Shooting with a truncated series for a quartic-plus-sextic potential in three dimensions

(a) A particle in three dimensions has H = −∇² + V with V = r⁶/4 + 4r⁴ (ħ²/2m = 1). E₀ is its lowest energy. Enclose E₀ with a few terms of a Taylor series.
(b) As in (a), with V = 2r⁶ + 4r⁴.
(c) As in (a), with V = 9r⁶ + 4r⁴.

(a) The ground state has no node, so work among radial states. Here ∇²ψ = ψ″ + 2ψ′/r, with weight r².

Solve (H − E)Pφ = 0 by a series P = Σcₙrⁿ with c₀ = 1, and cut it off, leaving (H − E)Pφ = Rφ. If P > 0 and R ≥ 0, Barta's inequality gives E₀ ≥ E. If R ≤ 0 up to a first zero of P, then Pφ cut off there is a trial state, and E₀ ≤ E.

With E = 11/2 and φ = e^(−3r²/4), n(n + 1)cₙ = (3n − 7)cₙ₋₂ − (9/4)cₙ₋₄ + 4cₙ₋₆ + (1/4)cₙ₋₈. So c₂ = (−1)/6 = −1/6, c₄ = (−5/6 − 9/4)/20 = −37/240 and c₆ = (−407/240 + 3/8 + 4)/42 = 643/10080. Stopping there,
  P = 643r⁶/10080 − 37r⁴/240 − r²/6 + 1 = (643/10080)r²(r² − 3)² + (8/35)(r² − 2)² + 583r²/3360 + 3/35 > 0
  R = 643r¹²/40320 + 4367r¹⁰/20160 − 10777r⁸/13440 + 4091r⁶/4032 = r⁶(r² − 2)²(643r²/40320 + 4091/16128) + 719r¹⁰/26880 + 6007r⁸/40320 ≥ 0
so E₀ ≥ 11/2 = 5.5.

With E = 13/2 and φ = e^(−7r²/4), n(n + 1)cₙ = (7n − 10)cₙ₋₂ − (49/4)cₙ₋₄ + 4cₙ₋₆ + (1/4)cₙ₋₈. So c₂ = 4/6 = 2/3, c₄ = (12 − 49/4)/20 = −1/80 and c₆ = (−2/5 − 49/6 + 4)/42 = −137/1260. Stopping there,
  P(2) = 1 + 8/3 − 1/5 − 2192/315 < 0
  −R = 137r¹²/5040 + 8831r¹⁰/20160 − 1043r⁸/720 + 7789r⁶/4032 = r⁶(r² − 3/2)²(137r²/5040 + 2095/4032) + 247r⁸/5040 + 12301r⁶/16128 ≥ 0 up to r = 2
so E₀ ≤ 13/2 = 6.5.

So 5.50 ≤ E₀ ≤ 6.50, a gap of 16% of the zero-point energy. Numerically (uncertified) E₀ ≈ 6.171. On the same scale the lower bound misses it by 11%, and the upper by 5.3%.

(b) With E = 6 and φ = e^(−3r²/4), n(n + 1)cₙ = (3n − 15/2)cₙ₋₂ − (9/4)cₙ₋₄ + 4cₙ₋₆ + 2cₙ₋₈. So c₂ = (−3/2)/6 = −1/4, c₄ = (−9/8 − 9/4)/20 = −27/160 and c₆ = (−567/320 + 9/16 + 4)/42 = 893/13440. Stopping there,
  P = 893r⁶/13440 − 27r⁴/160 − r²/4 + 1 = (r² − 8/3)²(893r²/13440 + 9/64) + 907r⁴/20160 + 26r²/945 > 0
  R = 893r¹²/6720 − 241r¹⁰/3360 − 4747r⁸/3584 + 4437r⁶/1792 = (893/6720)r⁸(r² − 2)² + (103/224)r⁶(r² − 9/4)² + 1637r⁸/7680 + 531r⁶/3584 ≥ 0
so E₀ ≥ 6.

With E = 36/5 and φ = e^(−2r²), n(n + 1)cₙ = (8n − 56/5)cₙ₋₂ − 16cₙ₋₄ + 4cₙ₋₆ + 2cₙ₋₈. So c₂ = (24/5)/6 = 4/5, c₄ = (416/25 − 16)/20 = 4/125 and c₆ = (736/625 − 64/5 + 4)/42 = −794/4375. Stopping there,
  P(2) = 1 + 16/5 + 64/125 − 50816/4375 < 0
  −R = 1588r¹²/4375 + 2896r¹⁰/4375 − 20264r⁸/4375 + 107066r⁶/21875 = r⁶(r² − 3/2)²(1588r²/4375 + 1532/875) + r⁶(20891/21875 − 857r²/4375) ≥ 0 up to r = 2
so E₀ ≤ 36/5 = 7.2.

So 6.00 ≤ E₀ ≤ 7.20, a gap of 17% of the zero-point energy. Numerically (uncertified) E₀ ≈ 6.895. On the same scale the lower bound misses it by 13%, and the upper by 4.4%.

(c) With E = 7 and φ = e^(−5r²/2), n(n + 1)cₙ = (10n − 12)cₙ₋₂ − 25cₙ₋₄ + 4cₙ₋₆ + 9cₙ₋₈. So c₂ = 8/6 = 4/3 and c₄ = (112/3 − 25)/20 = 37/60. Stopping there,
  P = 37r⁴/60 + 4r²/3 + 1 > 0
  R = 111r¹⁰/20 + 217r⁸/15 − 13r⁶/12 + 4r⁴/15 = (845/768)r⁴(r² − 32/65)² + 111r¹⁰/20 + 17109r⁸/1280 ≥ 0
so E₀ ≥ 7.

With E = 9 and φ = e^(−5r²/2), n(n + 1)cₙ = (10n − 14)cₙ₋₂ − 25cₙ₋₄ + 4cₙ₋₆ + 9cₙ₋₈. So c₂ = 6/6 = 1, c₄ = (26 − 25)/20 = 1/20 and c₆ = (23/10 − 25 + 4)/42 = −187/420. Stopping there,
  P(2) = 1 + 4 + 4/5 − 2992/105 < 0
  −R = 561r¹²/140 + 559r¹⁰/420 − 8539r⁸/420 + 2469r⁶/140 = r⁶(r² − 1)²(561r²/140 + 449/84) + 4r⁶(r² − 7/4)² + 37r⁸/105 + 17r⁶/420 ≥ 0 up to r = 2
so E₀ ≤ 9.

So 7.00 ≤ E₀ ≤ 9.00, a gap of 24% of the zero-point energy. Numerically (uncertified) E₀ ≈ 8.464. On the same scale the lower bound misses it by 17%, and the upper by 6.3%.